Raising a lower bound with many small moment matrices: one C–C π bond and one lone pair of the molecule CCC=CN with its C2–C3–C4–N dihedral at 115°

The molecule C₄H₉N (SMILES CCC=CN, with its heavy atoms numbered from the left), turned about its C3–C4 bond so that the dihedral C2–C3–C4–N is 115° (from 174°). Bond lengths in Å: C3–C4 1.33. We keep 4 electrons in 3 delocalized RHF/6-31G orbitals, named by their main parts, and freeze the other 36. Filled in the mean field: 1 = p(C4) + p(N), 2 = p(C3) + p(C4) − p(N). Empty: 3 = p(C3) − p(C4) + p(N).

Let a_p and b_p remove an up and a down electron from orbital p, and E_pq = a_p†a_q + b_p†b_q. Then H = Σ h_pq E_pq + ½ Σ (pq|rs) (E_pq E_rs − δ_qr E_ps) is defined by these rounded integrals, with h_pq = h_qp and (pq|rs) = (qp|rs) = (rs|pq). Any others are set to zero. That can drop small repulsion integrals. With that and the rounding, this H is only a model of the active space. Energies are in millihartree.
h11 = −1589, h22 = −1267, h33 = −1090, h12 = 66, h13 = 5, h23 = 80
(11|11) = 515, (11|22) = 336, (11|33) = 362, (22|22) = 398, (22|33) = 405, (33|33) = 486
(12|12) = 92, (13|13) = 62, (23|23) = 106
(11|12) = −98, (11|13) = 31, (11|23) = −85, (22|12) = 32, (22|13) = 4, (22|23) = 40, (33|12) = 55, (33|13) = −51, (33|23) = −11
(12|13) = −50, (12|23) = 43, (13|23) = 28

E₀ is the lowest energy of this finite-basis H for 4 electrons with total spin 0. ⟨H⟩ is linear in the moments γ_pq = ⟨E_pq⟩ and Γ(pq|rs) = ⟨E_pq E_rs⟩ − δ_qr γ_ps, the spin-free one- and two-electron reduced density matrices (RDMs). As H is real, we can take the state to be real, with γ_pq = γ_qp and Γ(pq|rs) = Γ(rs|pq) = Γ(qp|sr). Minimizing ⟨H⟩ over all values of the moments that meet a chosen set of necessary conditions is a semidefinite program, and gives a lower bound (the variational 2-RDM method, or bootstrap).

Our operators are the excitations E_pq, the triplet excitations M_pq = √6 b_p†a_q, the singlet pairs S_pq = b_q a_p + b_p a_q, the triplet pairs T_pq = √6 a_q a_p, the hole pairs S† and T†, and c_p = √2 a_p and c†. The square roots only clear fractions. Averaging a state over all directions of its spin leaves γ and Γ unchanged, so we always do so, for trial states too. Then γ and Γ determine the averages of our operators' products. Normal ordering gives
⟨E_pq†E_rs⟩ = δ_pr γ_qs + Γ(qp|rs)
⟨M_pq†M_rs⟩ = 3δ_pr γ_qs − Γ(qp|rs) − 2Γ(qs|rp)
⟨S_pq†S_rs⟩ = Γ(pr|qs) + Γ(ps|qr)
For holes, add 2δ_pq w_rs + 2δ_rs w_pq − δ_ps w_rq − δ_rq w_ps to each Γ(pq|rs), where w = δ − γ.

The N-representability conditions that we impose are:
- Sum rules, two for the number of electrons and one for the total spin: R = Σ γ_pp − 4, R_pq = Σ_r Γ(pq|rr) − 3γ_pq and V_pq = Σ_r Γ(pr|rq) are zero.
- Box bounds: 0 ≤ γ_pp ≤ 2, 0 ≤ Γ(pp|qq) ≤ 4, and any other γ is within ±1 and Γ within ±2.
- ⟨A†A⟩ ≥ 0 for each single operator A above.
- The square O†O has ⟨O†O⟩ ≥ 0 for every real combination O of the operators in a chosen basis, so that their moment matrix ⟨A†B⟩ is positive semidefinite. It has a block for each type of operator, and the constant 1 counts as type E. Complete blocks give the P (S, T), Q (S†, T†) and G (E, M) conditions. With only two holes, Q alone would already be exact.

This H is small enough to diagonalize, so we do that first. To make a trial state, we take the main kets of the exact lowest state, and optimize and round their amplitudes. This trial state, which we don't normalize, gives an upper bound. In its kets, pq creates the singlet pair a_p†b_q† + a_q†b_p†, and pp creates a_p†b_p†.
ψ = 200|11 22⟩ − 35|11 33⟩ + 10|12 33⟩ − 10|22 33⟩ − 6|11 23⟩ − 2|13 22⟩
Its energy is U ≈ −3663.665, and its correlation energy, counted from its first ket, is 25. The orbitals hold 1.99, 1.93 and 0.08 electrons. By the gap we mean U minus the lower bound, and by a gain or loss a rise or fall of the lower bound. We also solve with complete blocks beforehand, and use that bound and E₀ to judge our progress and decide when to stop.

We start with an empty basis. The bound is then −6563.

Small matrices are cheaper than large ones, so instead of enlarging that basis we now choose small sets of operators of one type, and require each set's own moment matrix to be positive semidefinite. Sets may overlap. A step can start a new set, extend one, or merge two, and its cost is the number of new entries below the diagonal. At each step we look for moves that would rule out the current minimizer, and shortlist them by cheap estimates that use ψ. We try each candidate by solving again, and keep the one that gains most for its cost. Those that we show or work through are picked afterwards: the best of each sort of move, and a random sample of the others. Choices are made before rounding, and ties or very near ties are broken arbitrarily. Gains, losses and computed bounds follow from the rounded gaps, so a very small gain or loss shows as zero. Moments, matrix entries, weights and other diagnostics are each rounded from unrounded values, so they can disagree in the last digits, or show as zero when small. Numbers are computed in floating point unless they are called proved. Proved bounds are rounded outwards, and the windows between them come from the printed numbers, as do percentages. By the minimizer we mean the optimal moments, taken near their analytic centre if they aren't unique.

Step 1, showing only what we keep:
step | gap | choice | cost | gain
1 | 2899 | start {M11, M12} | 1 | 624

Step 2. The gap is 2275. We try 24 candidates, and show 7.
The minimizer has Γ(12|33) = −2 (−0.04 in ψ; coefficient 110 in ⟨H⟩, counting every term with this moment), Γ(13|32) = −2 (0.02 in ψ; coefficient 56 in ⟨H⟩), γ33 = 0, Γ(11|33) = 0, Γ(13|31) = 0, Γ(22|33) = 0 and Γ(23|32) = 0. For O = M13 − M23,
⟨O†O⟩ = [3γ33 − 2Γ(11|33) − Γ(13|31)] + [3γ33 − 2Γ(22|33) − Γ(23|32)] + 2[2Γ(12|33) + Γ(13|32)] = 0.00 + 0.00 − 12.00 = −12.00, against 0.1 in ψ.
candidate | a violated O | ⟨O†O⟩ | in ψ | cost | gain
add M23 to {M11, M12} | M11 + M23 | −12 | 0.2 | 2 | 668
start {E13, E33} | E13 − E33 | −4.0 | 0.15 | 1 | 328
start {M11, M23} | M11 + M23 | −12 | 0.2 | 1 | 496
start {M12, M33} | M12 − M33 | −12 | <0.1 | 1 | 104
start {M13, M21} | M13 + M21 | −12 | 0.2 | 1 | 200
start {M13, M23} | M13 − M23 | −12 | 0.1 | 1 | 202
start {M13, M33} | M13 + M33 | −12 | <0.1 | 1 | 328
We start {M11, M23}.

The dual solution is a certificate: it writes ⟨H⟩ as the bound plus nonnegative terms, such as weighted squares. A term's slack is its value in ψ, so the slacks add up to the gap and show where the bound, or ψ, falls short. In a tight certificate, an operator's square can therefore have a large weight only if the operator nearly annihilates ψ. A certificate's split into squares isn't unique, so squares that we quote in different places can come from different splits.

Step 3. The gap is 1779. We try 22 candidates, and show 6.
Terms with most slack, taking at most one from each block: 164(2 − Γ(13|33)) has 327; 102(2 − Γ(23|33)) has 203; 100(2 − Γ(12|13)) has 200.
The off-diagonal moments that lower the minimizer's energy most, relative to ψ, are Γ(12|33) = −2 (−0.04 in ψ; coefficient 110 in ⟨H⟩), Γ(13|33) = 2 (0.00 in ψ; coefficient −102 in ⟨H⟩), Γ(12|13) = 2 (0.00 in ψ; coefficient −100 in ⟨H⟩) and Γ(12|12) = −2 (0.02 in ψ; coefficient 92 in ⟨H⟩).
The minimizer has Γ(12|33) = −2 (−0.04 in ψ; coefficient 110 in ⟨H⟩), Γ(13|32) = −2 (0.02 in ψ; coefficient 56 in ⟨H⟩), γ33 = 0, Γ(11|33) = 0, Γ(13|31) = 0, Γ(22|33) = 0 and Γ(23|32) = 0. For O = M13 − M23,
⟨O†O⟩ = [3γ33 − 2Γ(11|33) − Γ(13|31)] + [3γ33 − 2Γ(22|33) − Γ(23|32)] + 2[2Γ(12|33) + Γ(13|32)] = 0.00 + 0.00 − 12.00 = −12.00, against 0.1 in ψ.
candidate | a violated O | ⟨O†O⟩ | in ψ | cost | gain
start {M13, M21} | M13 + M21 | −12 | 0.2 | 1 | 200
start {M13, M23} | M13 − M23 | −12 | 0.1 | 1 | 202
start {M13, M33} | M13 + M33 | −12 | <0.1 | 1 | 328
start {M21, M33} | M21 − M33 | −12 | 0.2 | 1 | 104
start {S13, S33} | S13 − S33 | −8.0 | 0.20 | 1 | 328
start {S13†, S23†} | S13† + S23† | −8.0 | 0.01 | 1 | 104
We start {M13, M33}.

Step 4. The gap is 1451. We try 23 candidates, and show 9.
candidate | a violated O | ⟨O†O⟩ | in ψ | cost | gain
merge {M11, M12} and {M11, M23} | M12 − M23 | −12 | 0.2 | 1 | 172
add M23 to {M13, M33} | M13 − M23 | −12 | 0.1 | 2 | 406
start {E13, E21} | E13 − E21 | −4.0 | 0.09 | 1 | 200
start {E23, E33} | E23 − E33 | −4.0 | 0.19 | 1 | 204
start {M12, M21} | M12 − M21 | −12 | 0.3 | 1 | 184
start {M13, M22} | M13 − M22 | −12 | <0.1 | 1 | 62
start {M21, M33} | M21 − M33 | −12 | 0.2 | 1 | 104
start {S11†, S23†} | S11† − S23† | −8.0 | 0.02 | 1 | 200
start {S13†, S22†} | S13† + S22† | −8.0 | 0.10 | 1 | 172
We start {E23, E33}.

Step 5. The gap is 1247. We try 22 candidates, and show 7.
Off the diagonal, the energy is lowered most by Γ(12|33) = −2 (−0.04 in ψ; coefficient 110 in ⟨H⟩), Γ(12|13) = 2 (0.00 in ψ; coefficient −100 in ⟨H⟩) and Γ(12|12) = −2 (0.02 in ψ; coefficient 92 in ⟨H⟩).
The minimizer has Γ(13|32) = −2 (0.02 in ψ; coefficient 56 in ⟨H⟩) and Γ(12|33) = −2 (−0.04 in ψ; coefficient 110 in ⟨H⟩). For A = S13† and B = S23†,
⟨A†A⟩ = 2 − γ11 − γ33 + Γ(11|33) + Γ(13|31) = 0
⟨A†B⟩ = −γ12 + Γ(12|33) + Γ(13|32) = −4, ⟨B†B⟩ = 2 − γ22 − γ33 + Γ(22|33) + Γ(23|32) = 0
So O = A + B has ⟨O†O⟩ = −8.0, against 0.01 in ψ.
candidate | a violated O | ⟨O†O⟩ | in ψ | cost | gain
merge {M11, M12} and {M11, M23} | M12 − M23 | −12 | 0.2 | 1 | 121
add M21 to {M13, M33} | M13 + M21 | −12 | 0.2 | 2 | 248
start {E12, E23} | E12 + E23 | −4.0 | 0.08 | 1 | 109
start {M12, M21} | M12 − M21 | −12 | 0.3 | 1 | 131
start {M13, M22} | M13 − M22 | −12 | <0.1 | 1 | 62
start {S11†, S23†} | S11† − S23† | −8.0 | 0.02 | 1 | 200
start {S13†, S23†} | S13† + S23† | −8.0 | 0.01 | 1 | 104
We start {S11†, S23†}.

Step 6. The gap is 1047. We try 22 candidates, and show 5.
Slack in each block or other part of the certificate, leaving out any that rounds to zero: box bounds 1024, single operators 1, E 9, M 12, S† 1.
Terms with most slack: 92(2 + Γ(12|12)) has 186; 106(2 + Γ(23|23)) has 176; 86(2 + Γ(12|32)) has 172.
The minimizer has Γ(12|32) = −2 (0.00 in ψ; coefficient 86 in ⟨H⟩), γ22 = 2, γ33 = 0, Γ(11|22) = 4, Γ(12|21) = −2, Γ(22|33) = 0 and Γ(23|32) = 0. For O = M12 − M23,
⟨O†O⟩ = [3γ22 − 2Γ(11|22) − Γ(12|21)] + [3γ33 − 2Γ(22|33) − Γ(23|32)] + 6Γ(12|32) = 0.00 + 0.00 − 12.00 = −12.00, against 0.2 in ψ.
candidate | a violated O | ⟨O†O⟩ | in ψ | cost | gain
merge {M11, M12} and {M11, M23} | M12 − M23 | −12 | 0.2 | 1 | 121
add E12 to {E23, E33} | E12 + E23 | −4.0 | 0.08 | 2 | 137
start {M12, M33} | M12 − M33 | −12 | <0.1 | 1 | 81
start {S11†, S22†} | S11† + S22† | −8.0 | 0.19 | 1 | 182
start {S13†, S23†} | S13† + S23† | −8.0 | 0.01 | 1 | 104
We start {S11†, S22†}.

Step 7. The gap is 865. We try 23 candidates, and show 9.
Off the diagonal, the energy is lowered most by Γ(11|23) = 1.44 (−0.09 in ψ; coefficient −170 in ⟨H⟩), Γ(12|33) = −2 (−0.04 in ψ; coefficient 110 in ⟨H⟩), Γ(23|23) = −2 (−0.34 in ψ; coefficient 106 in ⟨H⟩) and Γ(12|23) = −2 (0.01 in ψ; coefficient 86 in ⟨H⟩).
The minimizer has Γ(12|32) = −2 (0.00 in ψ; coefficient 86 in ⟨H⟩), γ22 = 1.16, γ33 = 1.46, Γ(12|21) = −0.48 and Γ(23|32) = −0.62. For O = E12 + E23,
⟨O†O⟩ = [γ22 + Γ(12|21)] + [γ33 + Γ(23|32)] + 2Γ(12|32) = 0.68 + 0.84 − 4.00 = −2.48, against 0.08 in ψ.
candidate | a violated O | ⟨O†O⟩ | in ψ | cost | gain
merge {M11, M12} and {M11, M23} | M12 − 0.9 M23 | −7.1 | 0.15 | 1 | 112
add E12 to {E23, E33} | E12 + E23 | −2.5 | 0.08 | 2 | 133
add S33† to {S11†, S22†} | S11† + S33† | −7.9 | 3.5 | 2 | 269
start {E12, E23} | E12 + E23 | −2.5 | 0.08 | 1 | 104
start {M13, M23} | M13 − 0.8 M23 | −7.7 | 0.05 | 1 | 165
start {M21, M33} | M33 − 0.9 M21 | −7.3 | 0.16 | 1 | 70
start {M22, M31} | M22 − M31 | −12 | 5.8 | 1 | 56
start {S22, S33} | S22 + S33 | −3.9 | 2.7 | 1 | 104
start {S22†, S33†} | S33† + 0.8 S22† | −5.4 | 2.8 | 1 | 140
We start {M13, M23}.

Step 8. The gap is 700. We try 23 candidates, and show 7.
Slack by part: box bounds 639, single operators 37, E 9, M 11, S† 4.
Terms with most slack: 106(2 + Γ(23|23)) has 176; 86(2 + Γ(12|32)) has 172.
candidate | a violated O | ⟨O†O⟩ | in ψ | cost | gain
merge {M11, M12} and {M11, M23} | M12 − 0.9 M23 | −7.1 | 0.15 | 1 | 114
add M32 to {M13, M23} | M13 − M32 | −10 | 5.2 | 2 | 232
add S33† to {S11†, S22†} | S11† + S33† | −7.9 | 3.5 | 2 | 289
start {M13, M22} | M13 − M22 | −11 | <0.1 | 1 | 55
start {M22, M23} | M22 − 0.9 M23 | −10 | 0.1 | 1 | 39
start {S13†, S22†} | S13† + 0.9 S22† | −5.1 | 0.08 | 1 | 122
start {S22†, S33†} | S33† + 0.8 S22† | −5.4 | 2.8 | 1 | 158
We start {S22†, S33†}.

Step 9. The gap is 542. We try 22 candidates, and show 8.
candidate | a violated O | ⟨O†O⟩ | in ψ | cost | gain
merge {M11, M12} and {M11, M23} | M12 − 0.9 M23 | −8.4 | 0.15 | 1 | 131
add M12 to {M13, M23} | M12 − 0.9 M23 | −8.4 | 0.15 | 2 | 221
start {M12, M23} | M12 − 0.9 M23 | −8.4 | 0.15 | 1 | 131
start {M13, M32} | M13 − 0.8 M32 | −7.4 | 3.3 | 1 | 92
start {M21, M32} | M21 − 0.9 M32 | −6.5 | 4.8 | 1 | 103
start {S13, S22} | S13 + 0.8 S22 | −3.7 | 2.5 | 1 | 98
start {S12†, S23†} | S12† + S23† | −7.8 | <0.01 | 1 | 62
start {S13†, S22†} | S13† + 0.9 S22† | −5.8 | 0.08 | 1 | 137
We start {S13†, S22†}.

Step 10. The gap is 405. We try 22 candidates, and show 7.
Slack by part: box bounds 291, E 9, M 10, S† 95.
Off the diagonal, the energy is lowered most by Γ(11|12) = 1.22 (−0.02 in ψ; coefficient −196 in ⟨H⟩), Γ(11|23) = 1.07 (−0.09 in ψ; coefficient −170 in ⟨H⟩) and Γ(12|23) = −2 (0.01 in ψ; coefficient 86 in ⟨H⟩).
The minimizer has Γ(13|13) = −2 (−0.10 in ψ; coefficient 62 in ⟨H⟩), γ33 = 1.19 (0.08 in ψ), γ11 = 1.59, Γ(11|11) = 1.22 and Γ(33|33) = 0.89. For O = S11† + 0.9 S33†,
⟨O†O⟩ = [4 − 4γ11 + 2Γ(11|11)] + 0.81[4 − 4γ33 + 2Γ(33|33)] + 3.6Γ(13|13) = 0.08 + 0.83 − 7.20 = −6.29, against 2.8 in ψ.
candidate | a violated O | ⟨O†O⟩ | in ψ | cost | gain
merge {S11†, S22†} and {S22†, S33†} | S11† + 0.9 S33† | −6.3 | 2.8 | 1 | 130
add M22 to {M13, M23} | M13 − M22 | −12 | <0.1 | 2 | 156
add M31 to {M13, M23} | M13 − 0.9 M31 | −9.3 | 4.2 | 2 | 181
start {M13, M32} | M13 − 0.8 M32 | −7.7 | 3.3 | 1 | 94
start {M22, M23} | M22 − 0.8 M23 | −7.0 | 0.09 | 1 | 95
start {S11†, S33†} | S11† + 0.9 S33† | −6.3 | 2.8 | 1 | 112
start {S12†, S33†} | S12† + 0.9 S33† | −6.3 | 2.8 | 1 | 100
We merge {S11†, S22†} and {S22†, S33†}.

Step 11. The gap is 274.5. We try 20 candidates, and show 9.
Slack by part: box bounds 173, E 9, M 11, S† 82.
Terms with most slack: 56(2 + Γ(13|23)) has 107; the square of S33† + 0.85 S22† + 0.3 S11† with weight 30 has 80.
The minimizer has Γ(13|23) = −2 (−0.10 in ψ; coefficient 56 in ⟨H⟩), γ33 = 1.22 (0.08 in ψ), Γ(11|22) = 1.65 (3.85 in ψ), γ11 = 1.59, γ22 = 1.19, Γ(12|21) = −0.69 and Γ(33|33) = 0.91. For O = S12† + 0.9 S33†,
⟨O†O⟩ = [2 − γ11 − γ22 + Γ(11|22) + Γ(12|21)] + 0.81[4 − 4γ33 + 2Γ(33|33)] + 3.6Γ(13|23) = 0.18 + 0.76 − 7.20 = −6.26, against 2.8 in ψ.
candidate | a violated O | ⟨O†O⟩ | in ψ | cost | gain
merge {M11, M23} and {M13, M23} | M13 + 0.9 M11 | −8.6 | 0.05 | 1 | 48.9
add M22 to {M13, M23} | M13 − M22 | −11 | <0.1 | 2 | 148.5
start {E21, E23} | E21 + E23 | −2.3 | 0.13 | 1 | 33.6
start {M13, M32} | M13 − 0.8 M32 | −7.8 | 3.3 | 1 | 95.1
start {M21, M23} | M21 − M23 | −7.4 | 0.36 | 1 | 36.7
start {M22, M31} | M22 − 0.9 M31 | −9.4 | 4.7 | 1 | 55.2
start {M23, M31} | M31 − 0.9 M23 | −7.4 | 5.4 | 1 | 74.0
start {S12†, S23†} | S12† + S23† | −7.8 | <0.01 | 1 | 61.7
start {S12†, S33†} | S12† + 0.9 S33† | −6.3 | 2.8 | 1 | 99.0
We start {S12†, S33†}.

Steps 12 to 19, showing only what we keep:
step | gap | choice | cost | gain
12 | 175.5 | start {S22†, S23†} | 1 | 94.6
13 | 80.9 | start {S12†, S23†} | 1 | 61.7
14 | 19.15 | start {S12†, S13†} | 1 | 11.29
15 | 7.86 | merge {S13†, S22†} and {S12†, S13†} | 1 | 2.66
16 | 5.20 | start {S13†, S23†} | 1 | 2.01
17 | 3.19 | start {S13†, S33†} | 1 | 1.74
18 | 1.447 | merge {S11†, S23†} and {S12†, S23†} | 1 | 0.761
19 | 0.686 | start {S11†, S13†} | 1 | 0.671

We stop here, because the gap meets our target of 0.266. We did try 26 more candidates, which would have gained up to 0.003, but we leave them out. We end with 13 sets and 19 entries, for which the bound is −3663.680 and the gap is 0.015:
set | loss if removed
E23, E33 | 0.000
M11, M12 | 0.000
M11, M23 | 0.000
M13, M33 | 0.000
M13, M23 | 0.000
S11†, S22†, S33† | 497
S12†, S33† | 108.3
S22†, S23† | 15.40
S12†, S13†, S22† | 179.2
S13†, S23† | 2.022
S13†, S33† | 1.965
S11†, S12†, S23† | 201.9
S11†, S13† | 0.671
Merging all the sets of each type would take 26 entries and leave a gap of 0.012.

Completing every block, which gives all of P, Q and G, would leave a gap of 0.012. Adding the T1 and T2 conditions as well, ⟨O†O + OO†⟩ ≥ 0 for every cubic O, would leave 0.012.

For a proof in whole numbers, we take the conditions that we chose, and leave out operators or split blocks wherever that loses little. We then search for whole numbers near their sum-of-squares certificate for 100⟨H⟩, by lattice reduction and simulated annealing, having found nothing good enough for 20⟨H⟩ or 40⟨H⟩. Each Gram matrix Z below is given by its lower triangle. It is positive semidefinite, since in Gaussian elimination every pivot is positive, and so Σ Z_AB ⟨A†B⟩ ≥ 0.

S11†: 22711
S22†: 2300 14514
S33†: 1550 2650 541
Pivots: 22711, 14281, 0.010

S12†: 25819
S33†: 1400 76
Pivots: 25819, 0.09

S23†: 15725
S22†: 2550 414
Pivots: 15725, 0.49

S12†: 7553
S13†: −6200 6060
S22†: −2500 2150 840
Pivots: 7553, 971, 2.7

S13†: 522
S23†: 50 54
Pivots: 522, 49

S13†: 3394
S33†: −50 1
Pivots: 3394, 0.26

S12†: 12014
S11†: −9000 7376
S23†: 4850 −2500 4057
Pivots: 12014, 634, 73

S13†: 17860
S11†: 4050 956
Pivots: 17860, 38

Sum rules: 2365 R − 12043 R11 + 10900 R12 − 8900 R13 + 257 R22 − 4600 R23 + 20407 R33 − 24293 V11 + 5500 V12 − 1100 V13 − 11893 V22 + 2400 V23 + 2657 V33
Subtract the averages of all these from 100⟨H⟩. For example, these coefficients of 100⟨H⟩ split as follows:
γ23: 16000 = 2200 (S†) + 13800 (sum rules)
Γ(11|23): −17000 = −12400 (S†) − 4600 (sum rules)
Γ(12|21): 9200 = 45386 (S†) − 36186 (sum rules)
Γ(12|31): −10000 = −12400 (S†) + 2400 (sum rules)
Γ(12|33): 11000 = 100 (S†) + 10900 (sum rules)
Γ(13|13): 6200 = 6200 (S†)
Γ(13|23): 5600 = 5600 (S†)
Γ(22|23): 8000 = 10200 (S†) − 2200 (sum rules)
Γ(23|23): 10600 = 10600 (S†)
Every moment cancels, and the remainder is −366372.
So E₀ ≥ −366372/100. The computed bound was −3663.680, so this shorter proof gives up 0.040.

With the trial state, we have proved −3663.720 ≤ E₀ ≤ −3663.664, a window of 0.056, or 0.22% of ψ's correlation energy. Our earlier diagonalization gave E₀ ≈ −3663.677, so the lower bound is off by 0.043 and the upper by 0.013.